A four-state model of the quadrupole moment Θ_xx of aniline, bounded by hand

Aniline, C₆H₇N, is the planar ring C(NH₂)–CH–CH–CH–CH–CH, numbered 1 to 6 in that order, with N7 on C1. The ring atoms lie on a circle in the yz plane, with z pointing from its centre to C1 and numbers increasing from +z towards +y, and outside bonds are radial (120° angles within substituents). Its bonds, and their symmetric copies, are C1–C2 = 1.41, C2–C3 = 1.39, C3–C4 = 1.40, C1–N7 = 1.38, N–H = 1.01 and C–H = 1.09 Å. Take the Coulomb Hamiltonian Ĥ of 8 π electrons (42 more are frozen) in 7 orbitals: π₁² π₂² π₃² π₄² of Hartree–Fock (RHF) in cc-pVDZ, and the 3 virtual π combinations closest to the STO-3G space. A is the quadrupole moment Θ_xx, ½Σq(3x² − r²) over all charges q, about the centre of nuclear charge (in ea₀²).

Keep only the RHF determinant Φ and the normalized parts π₃² → π₅² of ĤΦ, π₂ → π₆ of AΦ and π₃ π₄ → π₅ π₆ of ĤΦ. In that order, rounding defines a finite model. With rows separated by semicolons, the energy above Φ's, in 0.01 Eh, is
H = [0, 8, 0, 9; 8, 68, 0, 1; 0, 0, 50, 1; 9, 1, 1, 75],
and A = −9.456 + 0.1B, with
B = [0, 0, 21, 0; 0, 23, 0, 0; 21, 0, −17, 0; 0, 0, 0, 9].
Enclose ⟨B⟩ in the lowest eigenvector ψ of H, whose eigenvalue is E₀. Bounds are rounded outwards.

The bounds on s² and 2sΔ, and the second proof's energy U, are rounded up before they are used. Widths and the percentage come from the printed numbers.

Without its first row and column, H has Gershgorin discs that start at 68 − 1 = 67, 50 − 1 = 49 and 75 − 1 − 1 = 73. By interlacing, its second eigenvalue is at least β = 49. The discs of B give −38 ≤ B ≤ 23. A trial vector with mean energy U and variance σ² is within an angle of ψ whose sine s obeys s² ≤ σ²/(σ² + (β − U)²). If B has mean b and variance Δ² in it, splitting ψ along and across it gives b − 2sΔ − s²(b + 38) ≤ ⟨B⟩ ≤ b + 2sΔ + s²(23 − b).

Φ itself has U = b = 0, σ² = 8² + 9² = 145 and Δ² = 21² = 441. So s² ≤ 145/(145 + 49²) ≈ 0.0570, 2sΔ ≤ 10.1, and ⟨B⟩ lies in [−13, 12].

First-order perturbation theory gives (1, −8/68, 0/50, −9/75), and 20 times that rounds to v = (20, −2, 0, −2). Then v·v = 408, Hv = (−34, 22, −2, 28) and Bv = (0, −46, 420, −18), so U = −780/408 ≈ −1.91176, σ² = 2428/408 − U² ≈ 2.2961, b = 128/408 ≈ 0.314 and Δ² = 178840/408 − b² ≈ 438.2. So s² ≤ 2.2961/(2.2961 + 50.912²) ≈ 0.000886, 2sΔ ≤ 1.25, and ⟨B⟩ lies in [−1.0, 1.6].

Correcting each entry but the first by its residual over H_ii − U gives (20, −2 − 18.2/69.9, 2/51.9, −2 − 24.2/76.9), and 5 times that rounds to v = (100, −11, 0, −12). Then v·v = 10265, Hv = (−196, 40, −12, −11) and Bv = (0, −253, 2100, −108), so U = −19908/10265 ≈ −1.939406, σ² = 40281/10265 − U² ≈ 0.16282, b = 4079/10265 ≈ 0.397 and Δ² = 4485673/10265 − b² ≈ 436.8. So s² ≤ 0.16282/(0.16282 + 50.939²) ≈ 6.28×10⁻⁵, 2sΔ ≤ 0.332, and ⟨B⟩ lies in [0.06, 0.74].

A second proof needs no gap. If H + λB − L is positive, its mean in ψ gives λ⟨B⟩ ≥ L − E₀ ≥ L − U, with U = −1.9394 from the last v. Each L is just under the lowest eigenvalue of H + λB, found numerically, at the best of 12 round λ of each sign. For λ = 0.02 and L = −1.9352 that matrix is [1.9352, 8, 0.42, 9; 8, 70.3952, 0, 1; 0.42, 0, 51.5952, 1; 9, 1, 1, 77.1152]. Eliminating from the last row up, exactly but shown rounded, leaves [0.88482, 7.88329, 0.30329; 7.88329, 70.38223, −0.01297; 0.30329, −0.01297, 51.58223], then [0.88304, 7.88337; 7.88337, 70.38223], and finally 0.88304 − 7.88337²/70.38223 ≈ 4×10⁻⁵. All pivots are positive, so ⟨B⟩ ≥ (−1.9352 + 1.9394)/0.02 = 0.21.

For λ = −0.02 and L = −1.9549 that matrix is [1.9549, 8, −0.42, 9; 8, 69.4949, 0, 1; −0.42, 0, 52.2949, 1; 9, 1, 1, 76.7749]. Eliminating from the last row up, exactly but shown rounded, leaves [0.89987, 7.88277, −0.53723; 7.88277, 69.48187, −0.01303; −0.53723, −0.01303, 52.28187], then [0.89435, 7.88264; 7.88264, 69.48187], and finally 0.89435 − 7.88264²/69.48187 ≈ 7×10⁻⁵. All pivots are positive, so ⟨B⟩ ≤ (−1.9549 + 1.9394)/(−0.02) = 0.775.

The second proof's interval is 1.2 times narrower than the first proof's best. Together they put ⟨B⟩ in [0.21, 0.74], and this model's ⟨A⟩ in [−9.435, −9.382] ea₀². Diagonalization (uncertified) gives E₀ = −1.9417, a second eigenvalue of 50.0 against β = 49, and ⟨B⟩ = 0.493, of whose size the width is 108%. With all ¹A₁ states of these orbitals, ⟨A⟩ would be −9.28; the bounds cover neither the truncation nor the rounding.